The quadrupole polarizability of a Coulomb well with a repulsive 1/r² core, in three dimensions

One particle moves in the 3D continuum with H = −½∇² + V and V = 21/r² − 7/r. The positive function ψ = r⁶ exp(−r) solves Hψ = Eψ with E = −1/2, and so is the ground state. For W = r² P₂(cos θ), bound α = 2⟨Wψ|(H − E)⁻¹|Wψ⟩/⟨ψ|ψ⟩ from both sides, using only averages in ψ. Bounds are rounded outwards. Widths are taken from the printed bounds; other table entries, intermediate steps and diagnostics use unrounded values.

As an exception, percentages come from the printed numbers.

The density ψ² has ⟨r²⟩ = 60, ⟨r³⟩ = 510, ⟨r⁴⟩ = 4590, ⟨r⁵⟩ = 43605 and ⟨r⁶⟩ = 436050. With u = rψ′/ψ, ⟨u²r²⟩ = 630, ⟨u²r³⟩ = 6885 and ⟨u²r⁴⟩ = 78030, and by parts ⟨2urᵏ⟩ = −(k + 3)⟨rᵏ⟩. The angular factor Y = P₂(cos θ) has mean square 1/5, and −r²∇²Y = 6Y.

For a trial response Fψ, the energy above E is ½⟨|∇F|²⟩, so Hylleraas's principle reads α ≥ ⟨4FW − |∇F|²⟩. With F = f(r)Y this is (1/5)⟨4fr² − f′² − 6f²/r²⟩. The best multiple of r² gives Kirkwood's α ≥ (1/5)×9180²/600 = 140454/5 ≈ 28090. Adding r³ gives the matrix [600, 6120; 6120, 68850] and source v = (9180, 87210), so f = 51r²/2 − r³ and α ≥ (1/5)×146880 = 29376.

From above, take any flow J that carries the induced charge, −∇·(ψ²J) = 2ψ²W. Then ⟨4FW − |∇F|²⟩ = ⟨|J|² − |J − ∇F|²⟩, so α ≤ ⟨|J|²⟩ (Thomson's principle), with no need for a gap. For J = aY r̂ + br∇Y, any a(r) fixes 6b = 2r³ + ra′ + (2 + 2u)a, and α ≤ (1/5)⟨a² + 6b²⟩. A purely angular flow gives α ≤ (2/15)⟨r⁶⟩ = 58140. For a = cr, the bound is (1/30)[1744200 − 2×36720c + Bc²], with B = 4×630 − 15×60 = 1620. At c = 68/3 it is α ≤ 30396. Two terms have B = [1620, 15300; 15300, 156060] and the source 4v, so a = 21r + 3r²/17 and α ≤ 30384.

With n terms on each side (powers 2, 3, 1, 4, … in f, and one lower in a):
n | ms | α ≥ | α ≤ | width/α
1 | 0.6 | 28000 | 30400 | 7.9%
2 | 2 | 29300 | 30400 | 3.6%
3 | 3 | 30307.3 | 30317.2 | 0.033%
4 | 4 | 30314.6 | 30317.0 | 0.0079%
6 | 9 | 30316.66 | 30316.86 | 0.00066%
8 | 15 | 30316.823 | 30316.849 | 8.6×10⁻⁵%
12 | 39 | 30316.84648 | 30316.84734 | 2.8×10⁻⁶%

Before rounding, the width is exactly ⟨|J − ∇F|²⟩. The flow accounts for 3.5% of it at n = 1 and 7.6% at n = 2. Kirkwood's value, 140454/5, is 7.3% too low. Read backwards with the last row, Unsöld's α ≤ 2⟨W²⟩/Δ limits the gap Δ from E to this channel's spectrum to at most 0.06057. The continuum is 1/2 above E, so the channel holds a bound state.